LiB⁷⁺ at a bond length of 4, lowest π state: bounding the mean distance from the nucleus of charge 5 from both sides by a moment bootstrap

An electron moves around two fixed nuclei on the z axis: A, of charge 5, at z = −2, and B, of charge 3, at z = 2. The boron nucleus is A, not B. The electron's distances are a from A and b from B. E is the lowest level with angular momentum 1 about the z axis. In atomic units, without the constant Coulomb energy between A and B,
  H = −∇²/2 + V, with V = −5/a − 3/b.
Take it as known from a trial state that E ≤ −3.86795. The trial state's other means are not bounds, however. The task is to bound the mean distance from the nucleus of charge 5 in the exact state, without a basis set.

The configurations are |a − b| ≤ 4 ≤ a + b. Let c = (a² + b² − 16)/(2ab), the cosine of the angle between the directions to A and B. The lowest state is unique and has no nodes beyond those that its symmetry forces, so it is χ times a function of a and b, where χ = x + iy. As ∇²χ = 0, ∇²(χf) = χΔf, where Δf = ∇²f + 2∇χ·∇f/χ. Then
  |∇a|² = 1, |∇b|² = 1, ∇a·∇b = c, Δa = 4/a, Δb = 4/b.
The quantity to bound is the mean of O = a. In the trial state, which comes from a large variational calculation, this mean is about 0.999 (computed).

Let ψ be the lowest state, ⟨X⟩ the mean of X with weight |ψ|², and g = ∇ ln(ψ/χ). For any function f, ⟨f(H − E)⟩ = 0, which after integrating by parts reads
  ⟨f|g|²/2 + f(V − E) − Δf/4⟩ = 0.
For any vector field Y, integrating by parts gives
  ⟨Y·g + div Y/2⟩ = 0,
where div includes the weight |χ|², so that div(h∇v) = ∇h·∇v + hΔv. Here Y and ∇f must stay bounded near the charges, have no jumps, and grow at most like a power, so that no boundary term is left. The bootstrap keeps a few of these identities, forgets that they come from a wave function, and allows any probability distribution of the configuration and of g that satisfies them. The bound is the most extreme mean of any allowed distribution. An identity that this distribution already satisfies can't improve it alone. One that it violates may not either, if other distributions tie with it. To prove a bound, add the identities with multipliers, so that f and Y become sums. Completing the square in g gives
  ⟨f(V − E) − Δf/4 + div Y/2 − |Y|²/(2f)⟩ ≤ 0, provided that f ≥ 0.
As f ≥ 0, this stays true with E raised to −3.86795. Call the function in these brackets U. Then if O + U ≥ C everywhere, ⟨O⟩ ≥ C, and if O − U ≤ C everywhere, ⟨O⟩ ≤ C. “Proved” means that this was verified rigorously for all configurations by Bernstein subdivision. Proved bounds are rounded outwards. Limits are for ε → 0⁺, and a vanishing probability can still add to a mean that is large there. The distributions are rounded, so they meet even the kept identities only to within about 3% of their terms.

Each round scans a list of 28 simple identities (27 for the upper bound) for single additions, taking each f with its matching Y. It also looks for groups, by adding all the identities up to some degree and, if they gain, dropping the least useful in turn. It sets aside additions that gain too little, are numerically doubtful, or would bring more than 6 new identities or 14 in all. Of the rest it keeps the one with the largest estimate of ln(old gap/new gap)/(n + 1), even if another has a better bound. Here n is the number of identities added, and the gap is to the trial state's mean of O. Any other additions shown are picked afterwards, and only if their bounds are worse and don't nearly tie. The tests on the distributions also come afterwards, and play no part in the choice.

First the lower bound. Start with (1), (2) and (3):
  (1) f = 1: ⟨|g|²⟩/2 − 5⟨1/a⟩ − 3⟨1/b⟩ − E = 0.
  (2) Y = ∇a: ⟨∇a·g⟩ + 2⟨1/a⟩ = 0.
  (3) Y = ∇b: ⟨∇b·g⟩ + 2⟨1/b⟩ = 0.
With f = 0.013 and Y = 0.07∇a + 0.02∇b, ⟨O⟩ ≥ 0.28 is proved.
The allowed distribution with the smallest ⟨O⟩ is about this one (computed), which no wave function has:
  probability 1 at a = 0.29, b = 4.29 (on the axis, on the side of A), with g = −5.38∇a − 1.5∇b
  probability 3.2ε at a = 4 + ε, b = ε (at B), with g = −5.38∇a − 1.5∇b

Round 1. Some of the candidate identities, tested on this distribution with E = −3.86795:
  (4) f = ab: ⟨ab|g|²⟩/2 − ⟨a/b⟩ − ⟨b/a⟩ − 3⟨a⟩ − 5⟨b⟩ − ⟨c⟩/2 − E⟨ab⟩ = 0.
    Here the left side is 29.4 − 12.9 − 14.8 − 0.9 − 21.5 − 0.5 + 4.8 ≈ −16.4.
  (5) Y = ab∇a: ⟨ab∇a·g⟩ + 5⟨b⟩/2 + ⟨ac⟩/2 = 0.
    Here the left side is −8.6 + 10.7 + 0.1 ≈ 2.2.
  (6) Y = ab∇b: ⟨ab∇b·g⟩ + 5⟨a⟩/2 + ⟨bc⟩/2 = 0.
    Here the left side is −8.56 + 0.73 + 2.15 ≈ −5.68.
  (7) f = b²: ⟨b²|g|²⟩/2 − 5/2 − 5⟨b²/a⟩ − 3⟨b⟩ − E⟨b²⟩ = 0.
    Here the left side is 436 − 3 − 317 − 13 + 71 ≈ 174.
  (8) Y = b²∇a: ⟨b²∇a·g⟩ + 2⟨b²/a⟩ + ⟨bc⟩ = 0.
    Here the left side is −127 + 127 + 4 ≈ 4.
  (9) Y = b²∇b: ⟨b²∇b·g⟩ + 3⟨b⟩ = 0.
    Here the left side is −127 + 13 ≈ −114.
  (10) f = b: ⟨b|g|²⟩/2 − ⟨1/b⟩ − 3 − 5⟨b/a⟩ − E⟨b⟩ = 0.
    Here the left side is 102 − 3 − 3 − 74 + 17 ≈ 39.
  (11) f = a: ⟨a|g|²⟩/2 − ⟨1/a⟩ − 5 − 3⟨a/b⟩ − E⟨a⟩ = 0.
    Here the left side is 6.9 − 3.4 − 5.0 − 38.6 + 1.1 ≈ −39.0.
  (12) Y = b∇a: ⟨b∇a·g⟩ + 2⟨b/a⟩ + ⟨c⟩/2 = 0.
    Here the left side is −29.5 + 29.6 + 0.5 ≈ 0.6.
  (13) Y = b∇b: ⟨b∇b·g⟩ + 5/2 = 0.
    Here the left side is −29.5 + 2.5 ≈ −27.0.
  (14) Y = a∇a: ⟨a∇a·g⟩ + 5/2 = 0.
    Here the left side is −2.00 + 2.50 ≈ 0.50.
  (15) Y = a∇b: ⟨a∇b·g⟩ + 2⟨a/b⟩ + ⟨c⟩/2 = 0.
    Here the left side is −2.0 + 25.7 + 0.5 ≈ 24.2.
Adding identities to those kept so far would give (computed):
  (4), (5) and (6): ⟨O⟩ ≥ 0.48
  (7), (8) and (9): ⟨O⟩ ≥ 0.73
  (10), (11) and (12): ⟨O⟩ ≥ 0.92
  (10), (12) and (13): ⟨O⟩ ≥ 0.77
  (11), (14) and (15): ⟨O⟩ ≥ 0.67
Keep (10), (11) and (12). Leaving one of them out would give, for example (computed):
  (10) and (11) alone: ⟨O⟩ ≥ 0.52
  (10) and (12) alone: ⟨O⟩ ≥ 0.77
With f = 0.474 − 0.115a + 1.073b and Y = (3b − 0.1)∇a + 0.854∇b, ⟨O⟩ ≥ 0.916 is proved.
The allowed distribution with the smallest ⟨O⟩ is about this one (computed), which no wave function has:
  probability 0.981 at a = 0.76, b = 4.01 (on the side of A), with g = −2.54∇a − 0.18∇b
  probability 0.019 at a = 5.4, b = 1.4 (on the axis, on the side of B), with g = −3.03∇a − 0.63∇b
  probability 0.072ε at a = 1/ε + 4, b = 1/ε (far away, on the axis, on the side of B), with g = −3.13∇a

Round 2. Some of the candidate identities, tested on this distribution with E = −3.86795:
  (16) f = a³: ⟨a³|g|²⟩/2 − 9⟨a⟩/2 − 3⟨a³/b⟩ − 5⟨a²⟩ − E⟨a³⟩ = 0.
    Here the left side tends to +∞.
  (17) Y = a³∇a: ⟨a³∇a·g⟩ + 7⟨a²⟩/2 = 0.
    Here the left side tends to −∞.
  (18) Y = a³∇b: ⟨a³∇b·g⟩ + 2⟨a³/b⟩ + 3⟨a²c⟩/2 = 0.
    Here the left side tends to −∞.
  (15) as above.
    Here the left side is −0.939 + 0.518 + 0.062 ≈ −0.359.
  (14) as above.
    Here the left side is −2.51 + 2.50 ≈ −0.01.
Adding identities to those kept so far would give (computed):
  (16), (17) and (18): ⟨O⟩ ≥ 0.957
  (15): ⟨O⟩ ≥ 0.933
  (14): ⟨O⟩ ≥ 0.922
Keep (16), (17) and (18). Leaving one of them out would give, for example (computed):
  (16) and (18) alone: ⟨O⟩ ≥ 0.954
  (16) and (17) alone: ⟨O⟩ ≥ 0.955
With f = 0.692 − 0.145a + 0.571b + 0.0011a³ and Y = (0.97 + 1.6b − 0.005a³)∇a + (0.469 + 0.002a³)∇b, ⟨O⟩ ≥ 0.955 is proved.

Round 3. Adding identities to those kept so far would give (computed):
  (14): ⟨O⟩ ≥ 0.964
  (13): no gain (meaning under about 1% of what is left to gain)
  (9): no gain
  (4), (5) and (6): ⟨O⟩ ≥ 0.970
  (13), (14) and (15): ⟨O⟩ ≥ 0.983
Keep (13), (14) and (15). Leaving one of them out would give, for example (computed):
  (13) and (15) alone: ⟨O⟩ ≥ 0.959
  (13) and (14) alone: ⟨O⟩ ≥ 0.976
With f = 3.1817 − 0.827a + 0.323b + 0.006a³ and Y = (7.465 − 1.7a + 0.83b + 0.004a³)∇a + (0.3317 + 0.2a − 0.015b − 0.009a³)∇b, ⟨O⟩ ≥ 0.9823 is proved.
The allowed distribution with the smallest ⟨O⟩ is about this one (computed), which no wave function has:
  probability 0.64904 at a = 0.87, b = 3.74 (on the side of A), with g = −2.47∇a − 0.12∇b
  probability 0.23 at a = 1.62, b = 4.81 (on the side of A), with g = −2.55∇a − 0.16∇b
  probability 0.12 at a = 0.33, b = 4.33 (on the axis, on the side of A), with g = −2.44∇a − 0.077∇b
  probability 0.0009 at a = 4.17, b = 0.17 (on the axis, on the side of B), with g = −3.62∇a − 2.29∇b
  probability 0.00006 at a = 7, b = 3 (on the axis, on the side of B), with g = 1.37∇a + 3.34∇b

Round 4. Some of the candidate identities, tested on this distribution with E = −3.86795:
  (19) f = a²: ⟨a²|g|²⟩/2 − 5/2 − 3⟨a²/b⟩ − 5⟨a⟩ − E⟨a²⟩ = 0.
    Here the left side is 3.95 − 2.50 − 1.06 − 4.91 + 4.36 ≈ −0.16.
  (20) Y = a²∇a: ⟨a²∇a·g⟩ + 3⟨a⟩ = 0.
    Here the left side is −2.91 + 2.94 ≈ 0.03.
  (7) as above.
    Here the left side is 53 − 3 − 103 − 12 + 64 ≈ −1.
  (8) as above.
    Here the left side is −42.0 + 41.1 + 0.7 ≈ −0.2.
  (9) as above.
    Here the left side is −11.8 + 12.2 ≈ 0.4.
  (4) as above.
    Here the left side is 13.2 − 0.3 − 5.0 − 2.9 − 20.3 − 0.07 + 15.8 ≈ 0.4.
  (5) as above.
    Here the left side is −10.3 + 10.1 + 0.08 ≈ −0.1.
  (6) as above.
    Here the left side is −2.83 + 2.45 + 0.37 ≈ −0.01.
Adding identities to those kept so far would give (computed):
  (19) and (20): ⟨O⟩ ≥ 0.9892
  (7), (8) and (9): ⟨O⟩ ≥ 0.9874
  (4), (5) and (6): ⟨O⟩ ≥ 0.9876
  (8): no gain
  (9): no gain
Keep (19) and (20). Leaving one of them out would give, for example (computed):
  (19) alone: ⟨O⟩ ≥ 0.9830
  (20) alone: no gain
With f = 4.0593 − 0.107a + 0.2159b − 0.42a² + 0.0544a³ and Y = (10.26 − 0.3a + 0.5b − a² + 0.128a³)∇a + (0.266 + 0.35a − 0.027b − 0.015a³)∇b, ⟨O⟩ ≥ 0.9888 is proved.

Now the upper bound. Start with (1), (2) and (3).
No bound is found with these alone, so the search first adds (11) and (13).
With f = 0.001 + 0.6a and Y = 0.98∇a + (4.7 − 1.1b)∇b, ⟨O⟩ ≤ 2.2 is proved.
The allowed distribution with the largest ⟨O⟩ is about this one (computed), which no wave function has:
  probability 0.6368 at a = 0.7, b = 4.1 (on the side of A), with g = −2.33∇a − 0.45∇b
  probability 0.31 at a = 4.78, b = 0.78 (on the axis, on the side of B), with g = −0.34∇a − 1.34∇b
  probability 0.053 at a = 4.5, b = 8.5 (on the axis, on the side of A), with g = −0.36∇a + 1.72∇b
  probability 0.0002 at a = 0.03, b = 4.03 (on the axis, on the side of A), with g = −51.6∇a − 14∇b

Round 1. Some of the candidate identities, tested on this distribution with E = −3.86795:
  (12) as above.
    Here the left side is −6.20 + 7.81 + 0.25 ≈ 1.86.
  (16) as above.
    Here the left side is 53 − 10 − 132 − 42 + 150 ≈ 19.
  (17) as above.
    Here the left side is −50.8 + 29.6 ≈ −21.2.
  (18) as above.
    Here the left side is −50.5 + 88.1 + 12.3 ≈ 49.9.
  (15) as above.
    Here the left side is −2.60 + 4.07 + 0.25 ≈ 1.72.
  (10) as above.
    Here the left side is 10.5 − 0.6 − 3.0 − 19.5 + 12.8 ≈ 0.2.
Adding identities to those kept so far would give (computed):
  (12): ⟨O⟩ ≤ 1.49
  (16), (17) and (18): ⟨O⟩ ≤ 1.12
  (15): ⟨O⟩ ≤ 1.55
  (10) and (12): ⟨O⟩ ≤ 1.48
Keep (16), (17) and (18). Leaving one of them out would give, for example (computed):
  (16) and (17) alone: ⟨O⟩ ≤ 1.86
  (16) and (18) alone: ⟨O⟩ ≤ 1.13
With f = 1.528 + 0.15a + 0.022a³ and Y = (3.9 − 0.02a³)∇a + (0.23 − 0.03b + 0.08a³)∇b, ⟨O⟩ ≤ 1.122 is proved.

Round 2. Adding identities to those kept so far would give (computed):
  (12): ⟨O⟩ ≤ 1.116
  (14): ⟨O⟩ ≤ 1.094
  (4), (5) and (6): ⟨O⟩ ≤ 1.051
Keep (4), (5) and (6). Leaving one of them out would give, for example (computed):
  (4) and (6) alone: ⟨O⟩ ≤ 1.085
  (4) and (5) alone: ⟨O⟩ ≤ 1.107
With f = 1.353 + 0.07a + 0.14ab + 0.013a³ and Y = (3.7 + 0.3ab − 0.03a³)∇a + (0.25 − 0.076b + 0.07ab + 0.066a³)∇b, ⟨O⟩ ≤ 1.054 is proved.
The allowed distribution with the largest ⟨O⟩ is left out, because once rounded it would make an addition that gains look useless.

Round 3. Some of the candidate identities:
  (21) Y = a²∇b: ⟨a²∇b·g⟩ + 2⟨a²/b⟩ + ⟨ac⟩ = 0.
Adding identities to those kept so far would give (computed):
  (19), (20) and (21): ⟨O⟩ ≤ 1.036
  (8): ⟨O⟩ ≤ 1.046
  (15): ⟨O⟩ ≤ 1.034
Keep (15). With f = 1.7426 + 0.222a + 0.145ab + 0.002a³ and Y = (4.76 + 0.4ab − 0.05a³)∇a + (−0.017 + 0.4a − 0.002b − 0.02ab + 0.054a³)∇b, ⟨O⟩ ≤ 1.036 is proved.

Round 4. Adding identities to those kept so far would give (computed):
  (10) and (12): ⟨O⟩ ≤ 1.034
  (7) and (20): ⟨O⟩ ≤ 1.024
  (14): no gain
Keep (7) and (20). Leaving one of them out would give, for example (computed):
  (20) alone: ⟨O⟩ ≤ 1.027
  (7) alone: no gain
With f = 2.14 + 0.188a + 0.147ab − 0.013b² + 0.0072a³ and Y = (5.26 + 0.2a² + 0.34ab − 0.087a³)∇a + (0.038 + 0.4a + 0.017b − 0.08ab + 0.067a³)∇b, ⟨O⟩ ≤ 1.025 is proved.

Together, 0.9888 ≤ ⟨O⟩ ≤ 1.025.